Smearing bounds for a quantum plasma of four species

Point charges Z fill space on a rigid background of charge density −3/(4πr_s³), with Coulomb forces, in Hartree units. We bound the ground-state energy per particle, ε, at r_s = 0.02, 0.3, 1 and 10.

Species | Fixed share | Z | Mass | Statistics
A | 0.3 | 1 | 1 | Fermi, four flavours
B | 0.2 | 2 | 4 | Fermi, two flavours
C | 0.3 | 3 | 5 | Fermi, four flavours
D | 0.2 | 4 | 8 | Fermi, four flavours

Bounds are rounded outwards (lower ones down, upper ones up) unless marked ≈ or "about", and each species' trial energy is rounded up. Gaps come from the printed numbers.

Following Lieb and Narnhofer, smear each charge over a radius R, with a share Q(y) of it within yR. By Newton's theorem that lowers the repulsion, and with the self-energies Z²α/R added the electrostatic energy is positive. Here α = (1 + ∫₀¹Q²/y² dy)/2. The background costs ZβR²/(2r_s³) more, with β = ∫₀¹y² dQ. The best R = r_s∛(Zα/β) bounds the potential energy by −cZ^(5/3)/r_s, where c = (3/2)∛(α²β).

(a) The density ∝ (1 + 5y)(1 − y³)/y² has Q = (4/9)y + (10/9)y² − (1/9)y⁴ − (4/9)y⁵, so Q²/y² = 16/81 + (80/81)y + (100/81)y² − (8/81)y³ − (52/81)y⁴ − (80/81)y⁵ + (1/81)y⁶ + (8/81)y⁷ + (16/81)y⁸. Then 2α = 1 + 16/81 + 40/81 + 100/243 − 2/81 − 52/405 − 40/243 + 1/567 + 1/81 + 16/729 = 46469/25515, and β = 4/27 + 5/9 − 2/27 − 20/63 = 59/189. So ∛(α/β) = 1.429 and c ≤ 0.9560.

(b) The density ∝ y(1 + 5y)(1 − y³) has Q = (14/27)y⁴ + (56/27)y⁵ − (8/27)y⁷ − (35/27)y⁸, so Q²/y² = (196/729)y⁶ + (1568/729)y⁷ + (3136/729)y⁸ − (224/729)y⁹ − (1876/729)y¹⁰ − (3920/729)y¹¹ + (64/729)y¹² + (560/729)y¹³ + (1225/729)y¹⁴. Then 2α = 1 + 28/729 + 196/729 + 3136/6561 − 112/3645 − 1876/8019 − 980/2187 + 64/9477 + 40/729 + 245/2187 = 5845696/4691115, and β = 28/81 + 40/27 − 56/243 − 28/27 = 136/243. So ∛(α/β) = 1.036 and c ≤ 0.9018.

(c) The density ∝ y²(1 + y) has Q = (6/11)y⁵ + (5/11)y⁶, so Q²/y² = (36/121)y⁸ + (60/121)y⁹ + (25/121)y¹⁰. Then 2α = 1 + 4/121 + 6/121 + 25/1331 = 1466/1331, and β = 30/77 + 15/44 = 225/308. So ∛(α/β) = 0.9101 and c ≤ 0.9077.

The uniform ball has α = β = 3/5 and c = 9/10, the best of these. Here ⟨Z^(5/3)⟩ = 0.3 + 0.2 × 3.17480 + 0.3 × 6.24025 + 0.2 × 10.0794 = 4.82292, which one radius for all would raise to ∛(⟨Z²⟩²⟨Z⟩) = ∛(7² × 2.4) = 4.89932. Ideal Fermi seas bound the kinetic energy by (0.3 × 0.174019 + 0.2 × 0.0527022 + 0.3 × 0.0348038 + 0.2 × 0.0166002)/r_s² ≈ 0.0765073/r_s². From above, fermions take the best of a Fermi sea, a polarized one and a polarized determinant of Gaussians on a bcc lattice. The species are either mixed but independent, or apart in neutral domains, and the table has each one's energy per particle.

r_s | 0.02 | 0.3 | 1 | 10
ε ≥, uniform balls of one radius | −29.3 | −13.85 | −4.333 | −0.4402
ε ≥, (a) | −39.3 | −14.52 | −4.535 | −0.4604
ε ≥, (b) | −26.2 | −13.65 | −4.273 | −0.4342
ε ≥, (c) | −27.7 | −13.75 | −4.302 | −0.4371
ε ≥, uniform balls with R ∝ ∛Z | −25.8 | −13.62 | −4.265 | −0.4333
A mixed | 426.0 (sea) | 1.33 (sea) | −0.007 (sea) | −0.0280 (crystal)
B mixed | 91.8 (sea) | −2.60 (crystal) | −1.131 (crystal) | −0.1428 (crystal)
C mixed | 5.2 (sea) | −9.10 (crystal) | −3.320 (crystal) | −0.3806 (crystal)
D mixed | −97.1 (polarized) | −17.14 (crystal) | −5.646 (crystal) | −0.6063 (crystal)
ε ≤, mixed | 128.3 | −6.27 | −2.353 | −0.2724
A apart | 1722.1 (sea) | 6.53 (sea) | 0.333 (sea) | −0.0425 (crystal)
B apart | 362.4 (sea) | −3.03 (polarized) | −1.785 (crystal) | −0.2508 (crystal)
C apart | 53.9 (sea) | −11.57 (crystal) | −4.429 (crystal) | −0.5222 (crystal)
D apart | −96.9 (sea) | −23.64 (crystal) | −7.969 (crystal) | −0.8694 (crystal)
ε ≤, apart | 585.9 | −6.84 | −3.179 | −0.3934
best gap/(0.9⟨Z^(5/3)⟩/r_s) | 71% | 47% | 25% | 9.2%

With each species in its own neutral domain, the kinetic bound becomes about 0.270611/r_s², so ε ≥ 459.4 at r_s = 0.02. That exceeds the upper bound, so there they don't separate in that way.